Stark shift of methanethiol at 40 kV/cm

Treat methanethiol (SMILES CS) as a rigid rotor with principal axes a, b and c, ignoring nuclear spin. Its calculated dipole (B3LYP/def2-SVPD) is 1.37 D along the a axis and 0.73 D along the b axis. With no angular momentum about the field, a state is a function of the field's direction n = (x, y, z) in the frame (a, b, c). In GHz, with its rounded rotational constants, a coupling of 0.5034 per D·kV/cm and L = −i n×∇ on the unit sphere,

H = 101.6 L_x² + 12.74 L_y² + 12.21 L_z² − 27.6x − 14.7y.

Bound its lowest eigenvalue E, and how well 40 kV/cm orients the dipole. All claims are about this model, not about experiment.

Bounds, including derived ones and any figure marked "at least", are rounded outwards (lower ones down, upper ones up), and the field term's minimum is rounded down. Gaps and percentages come from the printed bounds.

The field term alone gives E ≥ −31.2706. To use the kinetic energy, take Barta's bound E ≥ min Hψ/ψ with ψ = exp(k·n). The linear part of this local energy is (24.95k_x − 27.6)x + (113.81k_y − 14.7)y, when k_z = 0, and the rest is −101.6(n×k)_x² − 12.74(n×k)_y² − 12.21(n×k)_z². Cancelling the linear part, with k ≈ (1.11, 0.129, 0), proves E ≥ −17.29. The better choice k = (0.74, 0.115, 0) has

Hψ/ψ ≈ −9.137x − 1.612y − 0.161x² + 2.078xy − 6.686y² − 8.32z².

Add 8.33(x² + y² + z² − 1), which is zero, and complete the squares:

8.169(x + 0.1272y − 0.5593)² + 1.512(y − 0.1487)² + 0.009916z² − 10.919.

Done in exact fractions, this gives E ≥ −10.92.

From above, k = (0.9, 0.12, 0) has |⟨n⟩| = coth 2|k| − 1/(2|k|) = 0.503691, with |k| = 0.907965, and energy (0.503691/0.907965)(12.475·0.9² + 56.905·0.12² − 27.6·0.9 − 14.7·0.12). Hence E ≤ −8.698.

For a convergent ladder, keep the spherical harmonics up to J, and within the rest replace the field term by its minimum, about −31.2706. That lowers H and leaves only shell J + 1 coupled; higher shells lie above 12.21(J + 2)(J + 3) − 31.2706. At J = 0 the coupled levels solve E = −27.6²/[3(−6.32 − E)] − 14.7²/[3(82.54 − E)], the rest of shell 1 lies at 83.07, and the bound is the least of all these.

J | lower | Ritz (upper) | gap/|E| | time
0 | −20 | 0 | 228% | 4 ms
1 | −9.07 | −8.24 | 9.5% | 5 ms
2 | −8.7730 | −8.7630 | 0.11% | 5 ms
3 | −8.771202 | −8.771159 | 0.00049% | 7 ms
4 | −8.7711968 | −8.7711967 | 1.1×10⁻⁶% | 8 ms

So the exponentials miss E by 24% from below and 0.83% from above, and the ladder passes them at J = 1 and J = 2. Second-order perturbation theory, −(27.6²/24.95 + 14.7²/113.81)/3 = −10.81, is too low by at least 2.0. Harmonic libration about the field, with quanta 27.63 and 45.00, gives half their sum less 31.2706, or 5.044, too high by at least 13. Taken alone, the dipole along a gives [−8.2627, −8.2626] and the dipole along b gives [−0.63103, −0.63102]; their sum is too low by at least 0.12.

E is concave in the field, and its slope against the relative field is −√(27.6² + 14.7²)⟨cos⟩, for the angle between dipole and field. At 39.6 and 40.4 kV/cm it is at least −8.62287 and −8.92029, against at most −8.77119 midway. So (−8.62287 + 8.77119)/0.01 ≤ √(27.6² + 14.7²)⟨cos⟩ ≤ (−8.77119 + 8.92029)/0.01, and for methanethiol ⟨cos⟩ lies in [0.4743, 0.4769]. The last Ritz state has ⟨n⟩ = (0.502, 0.069, 0), uncertified, for a dipole along (0.883, 0.47, 0). The next eigenvalue of this H, 24.95 above E without a field, lies in [28.60387, 28.60388] by the last row's matrices, which is 37.3750 to 37.3751 above it.

Gaps and ratios use the printed bounds unless stated. Intermediate decimals and uncertified values are each rounded from full precision, but the libration estimate uses the printed ones. The comparisons with E use the table's best bounds, which are tighter than the worked exponentials'.